Which cubic operators a lower bound can do without

Example 1: the singlet CH₃NO (SMILES CO[N]), in the valence orbitals of 6-31G

The singlet CH₃NO (SMILES CO[N]). Its nuclei are fixed at these points, in Å:
C −0.141 1.123 0
O 0.452 −0.29 0
N −0.289 −1.242 0
H4 0.242 1.606 −0.893
H5 0.242 1.606 0.893
H6 −1.225 1.059 0
We keep 18 electrons in 15 localized RHF/6-31G valence orbitals, freeze 6 core electrons and leave out everything beyond the span of the intrinsic atomic orbitals (built on a minimal ANO-RCC basis). Filled in Hartree–Fock: 1 = σ(C–O), 2 = σ(C–H4), 3 = σ(C–H5), 4 = σ(C–H6), 5 = sp(O), 6 = σ(O–N), 7 = πz(O–N), 8 = s(N), 9 = p(N). Empty: 10 = σ*(C–O), 11 = σ*(C–H4), 12 = σ*(C–H5), 13 = σ*(C–H6), 14 = σ*(O–N), 15 = πz*(O–N).

H is the Hamiltonian in these orbitals, defined by its integrals rounded to doubles, and E₀ is its lowest singlet energy, in this finite basis and not the continuum. Energies are in millihartree, measured from the Hartree–Fock energy, rounded to −168.67734 hartree. Hartree–Fock means the solution that our iterations reach, which need not be the lowest. Bounds are proved, rounding errors included, and other numbers are only computed. The bounds are rounded outwards, and the windows between them come from the printed numbers. A solve can stop short of its optimum, usually by under 0.1 millihartree, so two solves of the same program can differ slightly.

A lower bound L comes from a semidefinite program that writes H − L as a sum of squares, plus terms that vanish at this electron number and spin. The P, Q and G conditions supply the squares O†O in which O is a sum of terms a_p a_q (P), of terms a†_p a†_q (Q), or of terms a†_p a_q and a constant (G). The T2′ condition supplies (C + u)†(C + u) + (C + v)(C + v)†, whose three-body parts cancel. Here C is a sum of cubic terms a†_p a_q a_r, and u and v are sums of single annihilators. We use the doublet part of T2′, in which C has spin ½ and is a sum of terms E_pq a_r, where E_pq = a†_p↑ a_q↑ + a†_p↓ a_q↓. The dual program minimizes the energy over one- and two-electron density matrices that give the vanishing terms a zero mean and no allowed square a negative one. No real state need have these relaxed density matrices. A square's mean is a quadratic form in its coefficients, so each condition says that this form's matrix has no negative eigenvalue. To write it, we normal-order the terms with respect to Hartree–Fock, and count distinct products of spin-orbital operators as orthonormal.

An upper bound comes from a trial state, for which we try two or more choices of orbitals and starting point, suggested by a rough solve with T2′, and keep the most promising. Apart from the bound, we compute the state's second-order perturbation correction, from a random sample of its terms if there are too many to sum.

A selected-CI trial state of about 1 million determinants in localized orbitals gives E₀ ≤ −180.1, and second-order perturbation theory would lower its energy by 0.01. P, Q and G give E₀ ≥ −230.0, so the window between the bounds is 49.9 wide.

The whole T2′ matrix has rows for 15³ = 3375 index triples pqr. It gives E₀ ≥ −182.0, a window of 1.9. We now shrink it. Each round tries removing each of several sets of triples, solves again, and keeps the removal that loses least per triple. Where two tries are the same up to symmetry, we may solve just one. We stop after 11 rounds, or sooner if we have lost 40% of the whole matrix's gain or have fewer than four candidates.

The sets are built from these groups of orbitals. A group's change in occupation is the sum of |occupation − Hartree–Fock occupation| over its orbitals.
group | orbitals | change in occupation in the trial state
σ(C–O) | 1, 10 | 0.098
σ(C–H4) | 2, 11 | 0.046
σ(C–H5) | 3, 12 | 0.046
σ(C–H6) | 4, 13 | 0.045
sp(O) | 5 | 0.009
σ(O–N) | 6, 14 | 0.055
πz(O–N) | 7, 15 | 0.143
filled(N) | 8, 9 | 0.057

Two measures of a set come from the present certificate, before any new solve. Its weight is its share of the squared coefficients of all the cubic terms. Its deletion cost is the mean that the squares would have at the relaxed density matrices, where they now vanish, if we just deleted those terms.

We consider the sets of triples with at least k indices in a union of up to k groups, for k = 1, 2 or 3. A round's candidates are those that hold between 5% and 60% of the remaining triples, counting as one any that would remove the same triples. We measure them all, or a random 50 if there are more. If there are more than eight, we try the five with the lowest ratio of deletion cost to (triples removed)^1.5, and three others at random.

Round 1, with 3375 triples. We try 8 of the 71 candidates.
set | triples | weight | deletion cost
(a) at least one index in σ(C–O) | 1178 | 47% | 41.4
(b) at least one index in σ(C–H4) | 1178 | 18% | 24.7
(c) at least one index in σ(C–H5) | 1178 | 18% | 24.7
(d) at least one index in σ(C–H6) | 1178 | 18% | 24.9
(e) at least one index in sp(O) | 631 | 10% | 6.5
(f) at least two indices in sp(O) ∪ filled(N) | 351 | 21% | 12.6
(g) all three indices in σ(C–O) ∪ σ(C–H5) ∪ πz(O–N) | 216 | 21% | 46.7
(h) all three indices in σ(C–H4) ∪ σ(O–N) ∪ πz(O–N) | 216 | 11% | 51.6
Losses (here and below, from the unrounded bounds), smallest first: (f) 3.5, (e) 6.2, (h) 6.9, (g) 9.1, (b) 18.7, (c) 18.7, (d) 19.1, (a) 27.5.
We remove (e), which leaves E₀ ≥ −188.2, a window of 8.1.

Round 2, with 2744 triples. We try 8 of the 70 candidates.
set | triples | weight | deletion cost
(a) at least one index in σ(C–O) | 1016 | 45% | 30.5
(b) at least one index in σ(C–H4) | 1016 | 20% | 23.4
(c) at least two indices in σ(C–H5) | 152 | 18% | 16.5
(d) at least one index in σ(C–H6) | 1016 | 23% | 22.0
(e) at least one index in σ(O–N) | 1016 | 34% | 27.1
(f) at least one index in filled(N) | 1016 | 27% | 28.6
(g) all three indices in σ(C–O) ∪ σ(C–H5) ∪ σ(O–N) | 216 | 26% | 35.4
(h) all three indices in σ(C–H4) ∪ σ(C–H5) ∪ σ(O–N) | 216 | 16% | 33.9
Losses, smallest first: (c) 6.8, (h) 7.0, (g) 9.7, (f) 13.0, (e) 15.2, (b) 19.7, (d) 19.7, (a) 25.5.
We remove (f), which leaves E₀ ≥ −201.1, a window of 21.0.

Round 3, with 1728 triples. We try 8 of the 47 candidates.
set | triples | weight | deletion cost
(a) at least one index in σ(C–O) | 728 | 49% | 19.1
(b) at least one index in σ(C–H5) | 728 | 30% | 19.5
(c) at least one index in σ(C–H6) | 728 | 30% | 18.5
(d) at least one index in σ(O–N) | 728 | 24% | 14.0
(e) at least one index in πz(O–N) | 728 | 18% | 13.7
(f) at least two indices in σ(C–H6) ∪ σ(O–N) | 448 | 33% | 17.9
(g) all three indices in σ(C–O) ∪ σ(C–H5) ∪ πz(O–N) | 216 | 27% | 24.2
(h) all three indices in σ(C–H4) ∪ σ(C–H5) ∪ πz(O–N) | 216 | 21% | 26.2
Losses, smallest first: (h) 6.4, (d) 7.3, (g) 8.0, (e) 8.7, (f) 10.1, (c) 17.1, (b) 17.5, (a) 18.3.
We remove (d), which leaves E₀ ≥ −208.4, a window of 28.3.

Of the 48.0 that the whole matrix gains over P, Q and G, 30% of the triples keep 45%.

Example 2: selenoformaldehyde with the three bonds at C each 40° out of plane, in 3-21G

The definitions and methods carry over from above, with every symbol now referring to this example.

Selenoformaldehyde (CH₂Se, SMILES C=[Se]), with the three bonds at C each 40° out of plane. Its nuclei are fixed at these points, in Å:
C 1.147 0.825 0
Se −0.291 −0.151 0
H3 1.513 0.089 −0.703
H4 1.513 0.089 0.703
We keep 12 electrons in 20 localized RHF/3-21G orbitals, and freeze 30 core electrons. Filled in Hartree–Fock: 1 = σ(C–Se), 2 = sp(C) − p(Se), 3 = σ(C–H3), 4 = σ(C–H4), 5 = s(Se), 6 = pz(Se). Empty: 7 = σ*(C–Se), 8 = π*(C–Se), 9 = σ*(C–H3), 10 = σ*(C–H4). Outer (empty, and beyond the valence shells): 11–14 = s, px, py, pz on C; 15–18 = s, px, py, pz on Se; 19 = s on H3; 20 = s on H4.

Energies are in millihartree, measured from the Hartree–Fock energy, rounded to −2427.05117 hartree.

A selected-CI trial state of about 1 million determinants in natural orbitals gives E₀ ≤ −193.1, and second-order perturbation theory would lower its energy by 0.36. P, Q and G give E₀ ≥ −248.8, so the window between the bounds is 55.7 wide.

The whole T2′ matrix has rows for 20³ = 8000 index triples pqr. It gives E₀ ≥ −195.4, a window of 2.3. We now shrink it.

We sort the orbitals into classes: f = 1–6 (filled); e = 7–10 (empty valence); o = 11–20 (outer). A pattern such as o†fo stands for the terms a†_p a_q a_r with p in o, one of q and r in f and the other in o.

We consider the patterns with a class for every index.

Round 1, with 8000 triples.
set | triples | weight | deletion cost
f†fo | 720 | 2.3% | 1.2
f†eo | 480 | 0.6% | 15.1
f†oo | 600 | 0.2% | 4.1
e†fo | 480 | 10% | 8.6
o†fe | 480 | 3.0% | 2.4
o†fo | 1200 | 23% | 2.3
o†eo | 800 | 19% | 1.5
o†oo | 1000 | 3.1% | 0.25
Losses (here and below, from the unrounded bounds), smallest first: o†oo 0.14, f†fo 0.56, e†fo 0.60, f†oo 0.82, o†eo 0.84, o†fo 1.3, f†eo 2.2, o†fe 3.1.
We remove o†oo, which leaves E₀ ≥ −195.6, a window of 2.5.

Round 2, with 7000 triples. We try 8 of the 9 candidates.
set | triples | weight | deletion cost
f†fo | 720 | 1.5% | 1.1
f†eo | 480 | 0.4% | 9.9
f†oo | 600 | 0.1% | 3.7
e†oo | 400 | 0.3% | 0.32
o†ff | 360 | 1.1% | 27.0
o†fe | 480 | 3.1% | 2.5
o†fo | 1200 | 28% | 2.7
o†eo | 800 | 19% | 1.5
Losses, smallest first: e†oo 0.15, f†fo 0.59, f†oo 0.83, o†eo 0.85, o†fo 1.7, f†eo 2.2, o†fe 3.6, o†ff 6.5.
We remove e†oo, which leaves E₀ ≥ −195.7, a window of 2.6.

Round 3, with 6600 triples.
set | triples | weight | deletion cost
f†fo | 720 | 1.4% | 0.81
f†eo | 480 | 0.3% | 7.5
f†oo | 600 | 0.1% | 2.6
e†fo | 480 | 7.2% | 2.5
o†ff | 360 | 1.1% | 27.1
o†fe | 480 | 3.4% | 2.6
o†fo | 1200 | 30% | 2.8
o†eo | 800 | 18% | 1.3
Losses, smallest first: e†fo 0.56, f†fo 0.57, f†oo 0.73, o†eo 0.85, o†fo 1.9, f†eo 2.1, o†fe 4.3, o†ff 6.9.
We remove f†fo, which leaves E₀ ≥ −196.3, a window of 3.2.

Round 4, with 5880 triples.
set | triples | weight | deletion cost
f†eo | 480 | 0.2% | 5.3
f†oo | 600 | 0.1% | 1.7
e†fo | 480 | 6.2% | 1.2
e†eo | 320 | 0.8% | 0.00
o†ff | 360 | 1.0% | 26.0
o†fe | 480 | 3.3% | 2.3
o†fo | 1200 | 40% | 3.8
o†eo | 800 | 15% | 0.82
Losses, smallest first: e†eo 0.45, e†fo 0.64, f†oo 0.86, o†eo 0.95, f†eo 2.4, o†fo 3.2, o†fe 5.0, o†ff 8.4.
We remove o†eo, which leaves E₀ ≥ −197.3, a window of 4.2.

Round 5, with 5080 triples.
set | triples | weight | deletion cost
f†fe | 288 | 8.1% | 10.2
f†eo | 480 | 0.2% | 5.2
f†oo | 600 | 0.1% | 2.1
e†fo | 480 | 8.4% | 2.5
e†eo | 320 | 0.8% | 0.49
o†ff | 360 | 1.0% | 26.7
o†fe | 480 | 3.9% | 3.0
o†fo | 1200 | 50% | 5.8
Losses, smallest first: e†eo 0.54, f†oo 0.88, e†fo 1.0, f†eo 2.3, o†fo 3.6, o†fe 5.4, f†fe 5.7, o†ff 9.6.
We remove f†oo, which leaves E₀ ≥ −198.1, a window of 5.0.

Round 6, with 4480 triples.
set | triples | weight | deletion cost
f†fe | 288 | 7.7% | 10.0
f†eo | 480 | 0.1% | 4.1
e†fo | 480 | 9.5% | 2.9
e†eo | 320 | 0.7% | 0.48
o†ff | 360 | 1.0% | 27.2
o†fe | 480 | 3.7% | 3.0
o†fo | 1200 | 52% | 6.8
Losses, smallest first: e†eo 0.55, e†fo 1.3, f†eo 2.0, f†fe 5.6, o†fe 5.7, o†fo 6.3, o†ff 11.0.
We remove e†eo, which leaves E₀ ≥ −198.7, a window of 5.6.

Round 7, with 4160 triples.
set | triples | weight | deletion cost
f†ff | 216 | 11% | 7.7
f†fe | 288 | 7.9% | 9.9
f†eo | 480 | 0.1% | 3.2
e†fo | 480 | 9.2% | 2.2
o†ff | 360 | 0.9% | 26.4
o†fe | 480 | 4.1% | 2.7
o†fo | 1200 | 52% | 6.6
Losses, smallest first: e†fo 1.3, f†eo 1.9, f†fe 5.8, o†fe 5.9, f†ff 6.3, o†fo 6.3, o†ff 11.4.
We remove e†fo, which leaves E₀ ≥ −199.9, a window of 6.8.

Round 8, with 3680 triples.
set | triples | weight | deletion cost
f†ff | 216 | 10% | 7.3
f†fe | 288 | 8.6% | 9.3
f†eo | 480 | 0.2% | 4.2
e†fe | 192 | 6.9% | 8.7
o†ff | 360 | 1.0% | 26.5
o†fe | 480 | 5.1% | 3.4
o†fo | 1200 | 60% | 7.8
Losses, smallest first: f†eo 3.6, e†fe 4.5, o†fe 6.1, f†ff 6.3, f†fe 6.3, o†fo 7.3, o†ff 11.9.
We remove o†fo, which leaves E₀ ≥ −207.3, a window of 14.2.

Round 9, with 2480 triples.
set | triples | weight | deletion cost
f†ff | 216 | 34% | 14.8
f†fe | 288 | 16% | 5.5
f†eo | 480 | 0.5% | 4.3
e†ff | 144 | 4.4% | 40.5
e†fe | 192 | 17% | 11.3
o†ff | 360 | 3.1% | 27.7
o†fe | 480 | 11% | 3.1
o†ee | 160 | 7.2% | 0.74
Losses, smallest first: o†ee 1.5, f†eo 3.8, f†fe 5.0, e†fe 5.0, o†fe 6.6, f†ff 8.1, e†ff 11.3, o†ff 13.2.
We remove f†eo, which leaves E₀ ≥ −211.1, a window of 18.0.

Round 10, with 2000 triples.
set | triples | weight | deletion cost
f†ff | 216 | 36% | 18.3
f†fe | 288 | 20% | 5.8
e†ff | 144 | 3.8% | 45.2
e†fe | 192 | 16% | 12.5
o†ff | 360 | 2.4% | 27.9
o†fe | 480 | 11% | 3.7
o†ee | 160 | 5.9% | 0.77
Losses, smallest first: o†ee 1.5, f†fe 4.7, e†fe 4.9, o†fe 7.2, f†ff 7.5, e†ff 13.6, o†ff 14.9.
We remove o†ee, which leaves E₀ ≥ −212.6, a window of 19.5.

Round 11, with 1840 triples.
set | triples | weight | deletion cost
f†ff | 216 | 40% | 17.9
f†fe | 288 | 23% | 5.4
f†ee | 96 | 1.4% | 13.7
e†ff | 144 | 4.1% | 42.1
e†fe | 192 | 17% | 10.9
o†ff | 360 | 2.4% | 24.8
o†fe | 480 | 10% | 3.0
Losses, smallest first: f†ee 2.1, e†fe 4.6, f†fe 4.8, o†fe 6.4, f†ff 8.0, e†ff 13.6, o†ff 15.4.
We remove o†fe, which leaves E₀ ≥ −219.1, a window of 26.0.

Of the 53.4 that the whole matrix gains over P, Q and G, 74% of the triples keep 98%, 46% of the triples keep 92% and 17% of the triples keep 56%.